LiH₃⁵⁺ as an irregular cluster: a lower bound from the local energy of a combination of Slater functions

An electron moves around these fixed nuclei, with positions (x, y, z) in bohr:
  1: charge 3 at (−0.06, 0.04, 0.02)
  2: charge 1 at (0.48, −0.64, 0.1)
  3: charge 1 at (0.07, −0.44, −0.48)
  4: charge 1 at (1, −0.08, −0.24)
E is the ground-state energy. In atomic units, without the constant repulsion between the nuclei, H = −∇²/2 + V, where V is the sum over the nuclei of −(charge)/(distance from the nucleus). Write Δ for ∇².
A variational calculation with many Gaussians gives E ≈ −8.123 (computed). The task is to prove a lower bound without a basis set.

Terms that are alike share a coefficient, and are written as sums:
  Σ is over all the nuclei
  Σ_A is over nucleus 1
  Σ_B is over nucleus 2
  Σ_K is over the pair (1, 3), 0.71 apart
  Σ_L is over the pair (2, 3), 0.74 apart
  Σ_M is over the pair (1, 2), 0.87 apart
  Σ_N is over the pair (2, 4), 0.84 apart
  Σ_O is over the pair (3, 4), 1.0 apart
  Σ_P is over the pair (1, 4), 1.1 apart
  Σ_U is over the triple (2, 3, 4)
Inside a sum, a, b and d are the electron's distances from the first, second and third nucleus. So |∇a| = 1 and Δa = 2/a, and c = ∇a·∇b is the cosine of the angle between the directions to the two nuclei. Also r² = x² + y² + z².

For a positive function P, which may have cusps but no kink across a surface, the local energy of φ = P is
  W = Hφ/φ = V − ΔP/(2P).
For any state ψ, integration by parts gives ⟨ψ|H − W|ψ⟩ = ∫|∇ψ − ψ∇φ/φ|²/2 ≥ 0, so E ≥ inf W (Barta's inequality). If P is a linear combination of fixed functions, W ≥ a given bound is one linear constraint on the coefficients for each point, so the best bound comes from linear programs, and needs no integrals. Only a few constraints are active. Adding a multiple of f to P changes W at the rate ((V − W)f − Δf/2)/P. The sum of these rates, weighted by the active constraints' Lagrange multipliers, is the rate at which the best bound starts to change, so it gives the coefficient's sign. The exception is an f that outgrows P far away, as a negative coefficient would then make P negative. Limits are for ε → 0⁺. Where W diverges, the constraint is that its leading coefficient is not negative, and the rates are those of that coefficient. The rates use the printed coefficients. Multipliers and optimized values are only computed. The multipliers add up to 1, apart from those where W diverges, and negligible ones are left out. “Proved” means that P > 0 and W ≥ the bound were verified for all configurations by interval arithmetic on boxes, with 1/r as a coordinate far away, and with each pole bounded through its coefficient. Proved bounds are rounded down, and the gaps and their percentages come from the bounds and E as printed.

Far away, W tends to −k²/2 if P falls off as exp(−kr), so the bound can only approach E if k ≤ √(−2E) ≈ 4.03. Start with equal orbitals on all the nuclei, P = Σ(exp(−3.5a)). At a nucleus, W has a pole with coefficient 3.5/P minus the charge. For one nucleus of each kind:
  nucleus 1: P ≈ 1.153, coefficient 0.036
  nucleus 2: P ≈ 1.176, coefficient 1.976
  nucleus 3: P ≈ 1.188, coefficient 1.946
  nucleus 4: P ≈ 1.103, coefficient 2.173
No pole is negative, and E ≥ −12.2 is proved, which leaves a gap of 4.1 to the computed E. W is lowest at (0.06, −0.11, −0.06), 0.21 from nucleus 1, which is constraint (1).

Each new term comes from a scan of simple ones, with exponents and constants sized from the variational calculation. Every candidate in turn is added, with all the coefficients roughly optimized, and is set aside if that fails or makes them very large. One of the rest is picked by how close its bound comes to the computed E, with a penalty for a long formula. The other candidates shown are sampled afterwards, favouring those that gain, but leaving out any that beat it or nearly tie. Pairs of the candidates shown are tried too, though some may be skipped. A pair is kept only if it looks clearly better than those tried that include the term picked and have no tiny coefficient. The search also tries dropping a term that it added earlier. These tries are reported only when they are adopted.

Round 1. About 230 candidates are tried for a term βf, including these:
  f = Σ_K((a − b)² exp(−1.75a − 1.75b)), Δf = Σ_K((4(a − b)/a − 3.5(a − b)²/a − 4(a − b)/b − 3.5(a − b)²/b + 4(1 − c) + 6.125(1 + c)(a − b)²) exp(−1.75a − 1.75b)).
  f = Σ_M(exp(−3.5a)/(1 + b)), Δf = Σ_M((−7/(a(1 + b)) + 12.25/(1 + b) − 2/(b(1 + b)²) + 7c/(1 + b)² + 2/(1 + b)³) exp(−3.5a)).
  f = Σ_U(abd exp(−1.2a − 1.2b − 1.2d)).
  f = Σ_O(b exp(−3.5a)), Δf = Σ_O((2/b − 7b/a + 12.25b − 7c) exp(−3.5a)). It outgrows P far away, so β ≥ 0.
  f = Σ_M((a² − b²) exp(−6a)), Δf = Σ_M((−36a + 12b²/a + 36a² − 36b² + 24bc) exp(−6a)).
  f = Σ_K(ab exp(−5a − 5b)), Δf = Σ_K((2a/b + 2b/a − 10a(2 + c) − 10b(2 + c) + 2c + 50ab(1 + c)) exp(−5a − 5b)).
  f = Σ_K(exp(−2.8a − 0.7b)), Δf = Σ_K((−5.6/a − 1.4/b + 0.49(17 + 8c)) exp(−2.8a − 0.7b)).
With all the coefficients optimized again:
  f | rate at (1) | best β | bound
  Σ_K((a − b)² exp(−1.75a − 1.75b)) | −0.41 | −0.15 | −12.1
  Σ_M(exp(−3.5a)/(1 + b)) | 2.3 | 7.5 | −10.1
  Σ_U(abd exp(−1.2a − 1.2b − 1.2d)) | −0.17 | no gain (meaning under about 1% of what is left to gain)
  Σ_O(b exp(−3.5a)) | −1.3 | no gain
  Σ_M((a² − b²) exp(−6a)) | 2.8 | 0.017 | −12.1
  Σ_K(ab exp(−5a − 5b)) | 0.032 | 1.9 | −12.1
  Σ_K(exp(−2.8a − 0.7b)) | 2.8 | 0.32 | −11.4
Keep Σ_M(exp(−3.5a)/(1 + b)), so that P = Σ(exp(−3.5a)) + β Σ_M(exp(−3.5a)/(1 + b)).
With β = 7, E ≥ −10.13 is proved, which leaves a gap of 2.0.
At the optimum, the active constraint is:
  (1) (0.43, −0.12, −0.31), 0.51 from nucleus 3: multiplier 1

Round 2. About 230 candidates are tried for a term γf, including these:
  f = Σ_K((a² − b²) exp(−6a)), Δf = Σ_K((−36a + 12b²/a + 36a² − 36b² + 24bc) exp(−6a)).
  f = Σ_K(ab exp(−5a − 5b)).
  f = Σ_K(ab exp(−3a − 3b)), Δf = Σ_K((2a/b + 2b/a − 6a(2 + c) − 6b(2 + c) + 2c + 18ab(1 + c)) exp(−3a − 3b)).
  f = Σ_B(a³ exp(−3.5a)), Δf = Σ_B((12a − 28a² + 12.25a³) exp(−3.5a)). It outgrows P far away, so γ ≥ 0.
  f = Σ_M(exp(−2.8a − 0.7b)), Δf = Σ_M((−5.6/a − 1.4/b + 0.49(17 + 8c)) exp(−2.8a − 0.7b)).
  f = Σ_P((b − a) exp(−3.5b)), Δf = Σ_P((−2/a + 2/b − 14 + 7a/b − 12.25a + 12.25b + 7c) exp(−3.5b)).
With all the coefficients optimized again:
  f | rate at (1) | best γ | bound
  Σ_K((a² − b²) exp(−6a)) | 0.13 | 1.1 | −9.99
  Σ_K(ab exp(−5a − 5b)) | 0.0024 | no gain
  Σ_K(ab exp(−3a − 3b)) | 0.061 | 20 | −9.39
  Σ_B(a³ exp(−3.5a)) | 0.039 | 2.1 | −10.08
  Σ_M(exp(−2.8a − 0.7b)) | 0.15 | 5.5 | −9.54
  Σ_P((b − a) exp(−3.5b)) | 0.78 | 0.62 | −9.89
Keep Σ_K(ab exp(−3a − 3b)), so that P = Σ(exp(−3.5a)) + β Σ_M(exp(−3.5a)/(1 + b)) + γ Σ_K(ab exp(−3a − 3b)).
With γ = 20 and β = 6.7, E ≥ −9.41 is proved, which leaves a gap of 1.3.
At the optimum, the active constraints are:
  (1) (0.57, −0.06, −0.1), 0.45 from nucleus 4: multiplier 0.88
  (2) (−0.09, 0.04, −0.08), 0.10 from nucleus 1: multiplier 0.09
  (3) (0.06, −0.35, −0.37), 0.14 from nucleus 3: multiplier 0.03

Round 3. About 220 candidates are tried for a term δf, including these:
  f = Σ_N((a − b)² exp(−1.75a − 1.75b)), Δf = Σ_N((4(a − b)/a − 3.5(a − b)²/a − 4(a − b)/b − 3.5(a − b)²/b + 4(1 − c) + 6.125(1 + c)(a − b)²) exp(−1.75a − 1.75b)).
  f = Σ_N((b − a) exp(−3.5b)), Δf = Σ_N((−2/a + 2/b − 14 + 7a/b − 12.25a + 12.25b + 7c) exp(−3.5b)).
  f = Σ_O(exp(−0.7a − 2.8b)), Δf = Σ_O((−1.4/a − 5.6/b + 0.49(17 + 8c)) exp(−0.7a − 2.8b)).
  f = r² exp(−3.5√(0.2 + r²)), Δf = (6 + 12.25r⁴/(0.2 + r²) + 3.5r⁴/((0.2 + r²)√(0.2 + r²)) − 24.5r²/√(0.2 + r²)) exp(−3.5√(0.2 + r²)). It outgrows P far away, so δ ≥ 0.
  f = Σ_P(exp(−1.75a − 1.75b)/(a + b)), Δf = Σ_P((−3.5/(a(a + b)) − 3.5/(b(a + b)) + 6.125(1 + c)/(a + b) − 2/(a(a + b)²) − 2/(b(a + b)²) + 7(1 + c)/(a + b)² + 4(1 + c)/(a + b)³) exp(−1.75a − 1.75b)).
With all the coefficients optimized again:
  f | rates at (1), (2), (3) | weighted sum | best δ | bound
  Σ_N((a − b)² exp(−1.75a − 1.75b)) | −0.30, −0.014, −0.038 | −0.27 | −3.2 | −9.15
  Σ_N((b − a) exp(−3.5b)) | 0.65, −0.023, −0.0067 | 0.57 | 0.74 | −9.21
  Σ_O(exp(−0.7a − 2.8b)) | 0.54, −0.20, −0.050 | 0.46 | 0.58 | −9.26
  r² exp(−3.5√(0.2 + r²)) | 0.050, −0.17, −0.057 | 0.027 | 0.95 | −9.38
  Σ_P(exp(−1.75a − 1.75b)/(a + b)) | 1.2, −0.12, −0.14 | 1.0 | 0.25 | −9.22
Keep Σ_N((a − b)² exp(−1.75a − 1.75b)), so that P = Σ(exp(−3.5a)) + β Σ_M(exp(−3.5a)/(1 + b)) + γ Σ_K(ab exp(−3a − 3b)) + δ Σ_N((a − b)² exp(−1.75a − 1.75b)).
With δ = −3, γ = 16 and β = 6.4, E ≥ −9.15 is proved, which leaves a gap of 1.0.
At the optimum, the active constraints are:
  (1) (0.6, 0.26, −0.21), 0.53 from nucleus 4: multiplier 0.71
  (2) (−0.08, 0, −0.18), 0.20 from nucleus 1: multiplier 0.29

Round 4. So far k = 3.5. Try other values in P = Σ(exp(−ka)) + β Σ_M(exp(−ka)/(1 + b)) + γ Σ_K(ab exp(−3a − 3b)) + δ Σ_N((a − b)² exp(−0.5ka − 0.5kb)), optimizing the coefficients for each:
  k = 2.9: −10.05
  k = 3.2: −9.40
  k = 3.5: −9.15
  k = 3.7: −9.35
  k = 4: −9.84
So k stays at 3.5.

Round 5. About 220 candidates are tried for a term ηf, including these:
  f = Σ_N(b² exp(−3.5a)), Δf = Σ_N((6 − 7b²/a + 12.25b² − 14bc) exp(−3.5a)). It outgrows P far away, so η ≥ 0.
  f = z exp(−3.5√(0.5 + r²))/(0.5 + r²), Δf = (−17.5z/((0.5 + r²)√(0.5 + r²)) − 10z/(0.5 + r²)² + 12.25r²z/(0.5 + r²)² + 17.5r²z/((0.5 + r²)²√(0.5 + r²)) + 8r²z/(0.5 + r²)³) exp(−3.5√(0.5 + r²)).
  f = z exp(−6√(0.2 + r²)), Δf = (36r²z/(0.2 + r²) + 6r²z/((0.2 + r²)√(0.2 + r²)) − 30z/√(0.2 + r²)) exp(−6√(0.2 + r²)).
  f = z exp(−3.5√(0.2 + r²))/(0.2 + r²), Δf = (−17.5z/((0.2 + r²)√(0.2 + r²)) − 10z/(0.2 + r²)² + 12.25r²z/(0.2 + r²)² + 17.5r²z/((0.2 + r²)²√(0.2 + r²)) + 8r²z/(0.2 + r²)³) exp(−3.5√(0.2 + r²)).
  f = Σ_B(a² exp(−3.5a)), Δf = Σ_B((6 − 21a + 12.25a²) exp(−3.5a)). It outgrows P far away, so η ≥ 0.
With all the coefficients optimized again:
  f | rates at (1), (2) | weighted sum | best η | bound
  Σ_N(b² exp(−3.5a)) | −0.093, −0.20 | −0.12 | no gain
  z exp(−3.5√(0.5 + r²))/(0.5 + r²) | −0.066, −0.10 | −0.076 | −1.3 | −9.04
  z exp(−6√(0.2 + r²)) | −0.011, −0.066 | −0.027 | −4.2 | −9.03
  z exp(−3.5√(0.2 + r²))/(0.2 + r²) | −0.094, −1.2 | −0.41 | −0.31 | −9.01
  Σ_B(a² exp(−3.5a)) | 0.14, −0.10 | 0.070 | 0.24 | −9.13
Keep z exp(−3.5√(0.2 + r²))/(0.2 + r²), so that P = Σ(exp(−3.5a)) + β Σ_M(exp(−3.5a)/(1 + b)) + γ Σ_K(ab exp(−3a − 3b)) + δ Σ_N((a − b)² exp(−1.75a − 1.75b)) + ηz exp(−3.5√(0.2 + r²))/(0.2 + r²).
With η = −0.3, δ = −3.9, γ = 10 and β = 4, E ≥ −9.05 is proved, which leaves a gap of 0.93.

Round 6. About 220 candidates are tried for a term ζf, including these:
  f = Σ_A(a² exp(−3.5a)), Δf = Σ_A((6 − 21a + 12.25a²) exp(−3.5a)). It outgrows P far away, so ζ ≥ 0.
  f = Σ_P(exp(−2.8a − 0.7b)), Δf = Σ_P((−5.6/a − 1.4/b + 0.49(17 + 8c)) exp(−2.8a − 0.7b)).
  f = Σ_L((a − b)² exp(−1.75a − 1.75b)), Δf = Σ_L((4(a − b)/a − 3.5(a − b)²/a − 4(a − b)/b − 3.5(a − b)²/b + 4(1 − c) + 6.125(1 + c)(a − b)²) exp(−1.75a − 1.75b)).
  f = Σ_P(exp(−3.5a)/(1 + b)), Δf = Σ_P((−7/(a(1 + b)) + 12.25/(1 + b) − 2/(b(1 + b)²) + 7c/(1 + b)² + 2/(1 + b)³) exp(−3.5a)).
  f = Σ_B(exp(−3.5a)), Δf = Σ_B((12.25 − 7/a) exp(−3.5a)).
With all the coefficients optimized again:
  f | best ζ | bound
  Σ_A(a² exp(−3.5a)) | 0.92 | −8.92
  Σ_P(exp(−2.8a − 0.7b)) | 0.58 | −8.83
  Σ_L((a − b)² exp(−1.75a − 1.75b)) | −0.85 | −8.99
  Σ_P(exp(−3.5a)/(1 + b)) | 1.2 | −8.86
  Σ_B(exp(−3.5a)) | no gain
Keep Σ_P(exp(−2.8a − 0.7b)), so that P = Σ(exp(−3.5a)) + β Σ_M(exp(−3.5a)/(1 + b)) + γ Σ_K(ab exp(−3a − 3b)) + δ Σ_N((a − b)² exp(−1.75a − 1.75b)) + ηz exp(−3.5√(0.2 + r²))/(0.2 + r²) + ζ Σ_P(exp(−2.8a − 0.7b)).
With ζ = 0.6, η = −0.5, δ = −3.4, γ = 13 and β = 5.4, E ≥ −8.85 is proved, which leaves a gap of 0.73.

In all, P = Σ(exp(−3.5a)) + 5.4 Σ_M(exp(−3.5a)/(1 + b)) + 13 Σ_K(ab exp(−3a − 3b)) − 3.4 Σ_N((a − b)² exp(−1.75a − 1.75b)) − 0.5z exp(−3.5√(0.2 + r²))/(0.2 + r²) + 0.6 Σ_P(exp(−2.8a − 0.7b))
gives E ≥ −8.85. The gap is 8.9% of the binding energy, −E.